Casimir bounds for Cu₁₀Cr₅ as a ring of 5 diamonds

Sites 1, 4, 7, 10, 13 are Cr³⁺ (s = 3/2); sites 2, 3, 5, 6, 8, 9, 11, 12, 14, 15 are Cu²⁺ (s = 1/2). H = Σ J Sᵢ·Sⱼ over 25 bonds (model values, cm⁻¹):
J = 10 on 1–2, 1–3, 1–14, 1–15, 2–4, 3–4, 4–5, 4–6, 5–7, 6–7, 7–8, 7–9, 8–10, 9–10, 10–11, 10–12, 11–13, 12–13, 13–14, 13–15
J = −10 on 2–3, 5–6, 8–9, 11–12, 14–15
Bound E₀, the lowest of its 1,048,576 energies, by splitting H into solvable pieces.

Bounds, including those in the coupled state's steps, are rounded outwards (lower ones down, upper ones up). Gaps, the slack and its shares come from the printed numbers.

If H is a sum of pieces, E₀ is at least the sum of their lowest eigenvalues. S(A) sums the spins on the sites A, so S(A)² = Σ s(s+1) + 2Σ Sᵢ·Sⱼ. Two such spins of sizes a and b, coupled to c (written a ⊗ b → c), have S(A)·S(B) = [c(c+1) − a(a+1) − b(b+1)]/2. Images are under the 320 symmetries generated by (14 15), (5 6), (11 12), (8 9), (2 3), (2 14)(3 15)(4 13)(5 11)(6 12)(7 10) and (1 4)(5 14)(6 15)(7 13)(8 11)(9 12).

Minimizing each bond, E₀ ≥ −20×10×(1/2)×(3/2 + 1) − 5×10×(1/2)×(1/2) = −262.5. That would need S₁·S(2,3,14,15) = −4×1.25 = −5, below its minimum −4.5.

A star is a site with some of its neighbours. A linear program shares the couplings among stars:
  10 S₂·S(1,4) ≥ −10×(1/2)×(3 + 1) = −20 [10 images]
  −10 S₂·S₃ ≥ −10×(1/2)×(1/2) = −2.5; likewise S₅·S₆, S₈·S₉, S₁₁·S₁₂ and S₁₄·S₁₅
So E₀ ≥ −10×20 − 5×2.5 = −212.5. Triangles such as S(1,2,3)² gain nothing. Bicliques such as S(1,4)·S(2,3) gain nothing.

Any state's mean energy bounds E₀ from above. A collinear state with 2, 3, 5, 6, 8, 9, 11, 12, 14, 15 down satisfies every bond and gives −20×7.5 − 5×2.5 = −162.5. In a coupled state Sᵢ acts as gᵢS(A) (projection theorem), with g = 1 at first. Joining A to B adds the energy K times the product S(A)·S(B), where K = Σ J gᵢgⱼ over the bonds between them:
  Align S(1,4) to 3: g = 1/2.
  Align S(2,3) to 1: g = 1/2, inner bonds −10×0.25 = −2.5.
  Align S(5,6) to 1: g = 1/2, inner bonds −10×0.25 = −2.5.
  Align S(8,9,14,15) to 2: g = 1/4, inner bonds −2×10×0.25 = −5.
  Align S(10,13) to 3: g = 1/2.
  Align S(11,12) to 1: g = 1/2, inner bonds −10×0.25 = −2.5.
  S(10,13) with S(11,12), 3 ⊗ 1 → 2: product (6 − 12 − 2)/2 = −4, K = 4×10×(1/2)×(1/2) = 10, energy −40; g scales by (12 − 4)/6 = 4/3 and −1/3.
  S(1,4) with S(2,3), 3 ⊗ 1 → 2: product (6 − 12 − 2)/2 = −4, K = 4×10×(1/2)×(1/2) = 10, energy −40; g scales by (12 − 4)/6 = 4/3 and −1/3.
  S(1,2,3,4) with S₇, 2 ⊗ 3/2 → 7/2: product (15.75 − 6 − 3.75)/2 = 3, K = 0, energy 0; g scales by (6 + 3)/15.75 = 4/7 and 3/7.
  S(1,2,3,4,7) with S(5,6), 7/2 ⊗ 1 → 5/2: product (8.75 − 15.75 − 2)/2 = −4.5, K = 2×10×(8/21)×(1/2) + 2×10×(3/7)×(1/2) = 170/21, energy −255/7; g scales by (15.75 − 4.5)/8.75 = 9/7 and −2/7.
  S(1…7) with S(10,11,12,13), 5/2 ⊗ 2 → 9/2: product (24.75 − 8.75 − 6)/2 = 5, K = 0, energy 0; g scales by (8.75 + 5)/24.75 = 5/9 and 4/9.
  S(1…7,10,11,12,13) with S(8,9,14,15), 9/2 ⊗ 2 → 5/2: product (8.75 − 24.75 − 6)/2 = −11, K = 2×10×(1/4)×(40/147) + 2×10×(1/4)×(15/49) + 4×10×(1/4)×(8/27) = 7745/1323, energy < −64.395.
So E₀ ≤ −3×2.5 − 5 − 2×40 − 255/7 − 64.395 < −193.32, with S = 5/2.

method | certified E₀ | relative gap to −205.84
25 bonds | ≥ −262.50 | 28%
+ 95 stars | ≥ −212.50 | 3.2%
+ 10 triangles | ≥ −212.50 | 3.2%
+ 5 bicliques | ≥ −212.50 | 3.2%
+ mixtures of S(A)², S(B)², S(A)·S(B) on pairs, ≤ 6 connected sites, stars or bicliques (<0.1 s) | ≥ −212.50 | 3.2%
SDP, ⟨O†O⟩ ≥ 0 for O linear in the spins (8 moments, <0.1 s) | ≥ −372.92 | 81%
SDP, O quadratic (151 moments, 0.2 s) | ≥ −207.10 | 0.61%
collinear | ≤ −162.50 | 21%
coupled | ≤ −193.32 | 6.1%
matrix-product state (80 multiplets kept, S = 5/2, 1 s) | ≤ −205.84 | 0

Uncertified ⟨Sᵢ·Sⱼ⟩, averaged over images, in the matrix-product state (coupled state in brackets): −0.97 (−0.90) on 1–2, 0.25 (0.25) on 2–3. The last split's slack, −205.84 + 212.5 = 6.66, divides among its pieces by how far their means in that state (from unrounded correlations) exceed their minima:
piece | mean | minimum | share with images
10 S₂·S(1,4) | −19.334 | −20 | 100%
−10 S₂·S₃ | −2.5 | −2.5 | 0%